How many s, p, d and f electrons does Pm¹⁵⁺ have?

Pm¹⁵⁺ (palladium-like promethium) has 46 electrons and a fixed nucleus, with H = Σᵢ(−½∇ᵢ² − 61/rᵢ) + W (continuum, nonrelativistic, atomic units), where W sums 1/rᵢⱼ over 1035 pairs. Let n count the electrons with orbital angular momentum l. Bound ⟨n⟩ in an exact ground state, of energy E.

Bounds are rounded outwards (lower ones down, upper ones up). The gap and percentages come from the printed numbers.

The Hartree–Fock determinant [Kr] 4d¹⁰ ¹S gives E ≤ −9588. So for any number t, a lower bound L on H + tn gives, in the ground state, t⟨n⟩ ≥ L − E ≥ L + 9588. Smearing the 46 electrons to Gaussians of width s lowers their repulsion, and their difference from a screening charge (charges q shaped like exp(−r²/a²)) has a positive Coulomb energy. Dropping that square gives Onsager's inequality W ≥ Σᵢu(rᵢ) − D, with u(r) = maxₛ[Σq erf(r/√(a² + s²))/r − 1/(√(2π)s)] and D = ΣΣqq′/√(π(a² + a′²)). That leaves independent electrons, whose lowest levels we add up. At t = 0, (q, a) = (1.7, 0.024), (5.7, 0.07), (16.2, 0.18), (22.2, 0.52) gives D ≤ 3142.77 (the unrounded sum of self-energies near 48.0, 185, 582, 378 and cross terms near 148, 171, 81.8, 539, 272, 737). At a few radii, with one term for each Gaussian and the smeared electron's self-energy last, adding the terms as rounded:

r | best s | u(r) | screened charge 61 − ru
0.01 | 0.016 | 64 + 89 + 101 + 48 − 25 = 277 | 58.2
0.02 | 0.018 | 56 + 87 + 101 + 48 − 22 = 270 | 55.6
0.05 | 0.028 | 32.1 + 74.3 + 97.9 + 48.0 − 14.2 = 238.1 | 49.1
0.1 | 0.042 | 16.9 + 52.3 + 90.0 + 47.4 − 9.5 = 197.1 | 41.3
0.2 | 0.071 | 8.5 + 28.4 + 69.4 + 45.5 − 5.6 = 146.2 | 31.8
0.5 | 0.17 | 3.40 + 11.40 + 32.26 + 35.69 − 2.35 = 80.40 | 20.8
1 | 0.36 | 1.70 + 5.70 + 16.19 + 21.64 − 1.11 = 44.12 | 16.9

Lower bounds on the filled levels of −½∇² − 61/r + u are 1s² −1597.00, 2s² −265.44, 2p⁶ −253.84, 3s² −68.75, 3p⁶ −63.42, 3d¹⁰ −53.18, 4s² −23.18, 4p⁶ −21.03, 4d¹⁰ −17.12, so E ≥ −6641.48 − 3142.77 ≥ −9785. That gap, 197 or 2.1% of the upper bound's size, gets divided by t, so t can't be small, while a large t distorts the atom.

The term tn shifts every level of one l by t, so t > 0 bounds the count from below and t < 0 from above. Each time the screening is refitted and the levels are refilled. An l that the determinant leaves empty is only lowered. The table has the best t of a round series, and, if that gives information, a smaller and a larger one.

l | t | L | count
s | 100 | −9249 | ≥ 3.3
s | 200 | −8849 | ≥ 3.6
s | 500 | −8129 | ≥ 2.9
s | −15 | −9929 | ≤ 22.8
s | −30 | −10184 | ≤ 19.9
s | −70 | −11135 | ≤ 22.1
p | 20 | −9492 | ≥ 4.8
p | 50 | −9132 | ≥ 9.1
p | 100 | −8812 | ≥ 7.7
p | −20 | −10242 | ≤ 32.7
p | −50 | −11138 | ≤ 31.0
p | −100 | −12920 | ≤ 33.4
d | 20 | −9536 | ≥ 2.6
d | 50 | −9266 | ≥ 6.4
d | 100 | −9248 | ≥ 3.4
d | −30 | −10512 | ≤ 30.8
d | −70 | −11658 | ≤ 29.6
d | −150 | −14516 | ≤ 32.9
f | −20 | −9996 | ≤ 20.4
f | −50 | −10537 | ≤ 19.0
f | −100 | −11989 | ≤ 24.1

With the p levels raised by 50, (q, a) = (1.8, 0.025), (6.5, 0.073), (16.9, 0.2), (20.5, 0.53) gives D ≤ 3141.84 and, per electron, the lower bounds 1s² −1596.91, 2s² −265.73, 2p⁶ −204.06, 3s² −68.59, 3d¹⁰ −53.18, 4s² −23.20, 4d¹⁰ −17.16, 3p⁶ −13.28, 4f⁶ −12.24, so H + tn ≥ −5989.74 − 3141.84 ≥ −9132. Compared with t = 0, the filling has 6 more in 4f, with 6 fewer in 4p. Hence the p count is ≥ (−9132 + 9588)/50 ≥ 9.1.

With the d levels raised by 50, (q, a) = (1.9, 0.025), (6.7, 0.073), (13.9, 0.22), (23.2, 0.54) gives D ≤ 2862.98 and, per electron, the lower bounds 1s² −1609.89, 2s² −278.24, 2p⁶ −267.00, 3s² −75.09, 3p⁶ −70.17, 4s² −25.11, 4p⁶ −22.98, 4f¹⁴ −14.02, 5s² −11.54, 3d⁴ −11.29, so H + tn ≥ −6402.08 − 2862.98 ≥ −9266. Compared with t = 0, the filling has 14 more in 4f and 2 more in 5s, with 6 fewer in 3d and 10 fewer in 4d. Hence the d count is ≥ (−9266 + 9588)/50 ≥ 6.4.

With the f levels lowered by 50, (q, a) = (2, 0.026), (7.2, 0.08), (21.2, 0.24), (15.1, 0.72) gives D ≤ 2958.08 and, per electron, the lower bounds 1s² −1605.23, 2s² −272.09, 2p⁶ −260.84, 3s² −72.54, 3p⁶ −67.36, 4f¹⁴ −64.54, 5f¹⁴ −57.59, so H + tn ≥ −7578.74 − 2958.08 ≥ −10537. Compared with t = 0, the filling has 14 more in 4f and 14 more in 5f, with 10 fewer in 3d, 2 fewer in 4s, 6 fewer in 4p and 10 fewer in 4d. Hence the f count is ≤ (−10537 + 9588)/(−50) ≤ 19.0.

Taking the best rows, and that each count lies between 0 and 46:

l | determinant | certified
s | 2 + 2 + 2 + 2 | 3.6 to 19.9
p | 6 + 6 + 6 | 9.1 to 31.0
d | 10 + 10 | 6.4 to 29.6
f | 0 | 0.0 to 19.0

The lower bounds account for 19.1 of the 46 electrons, or 42%. The table shows a positive mean count for s, p and d, and leaves that open for f.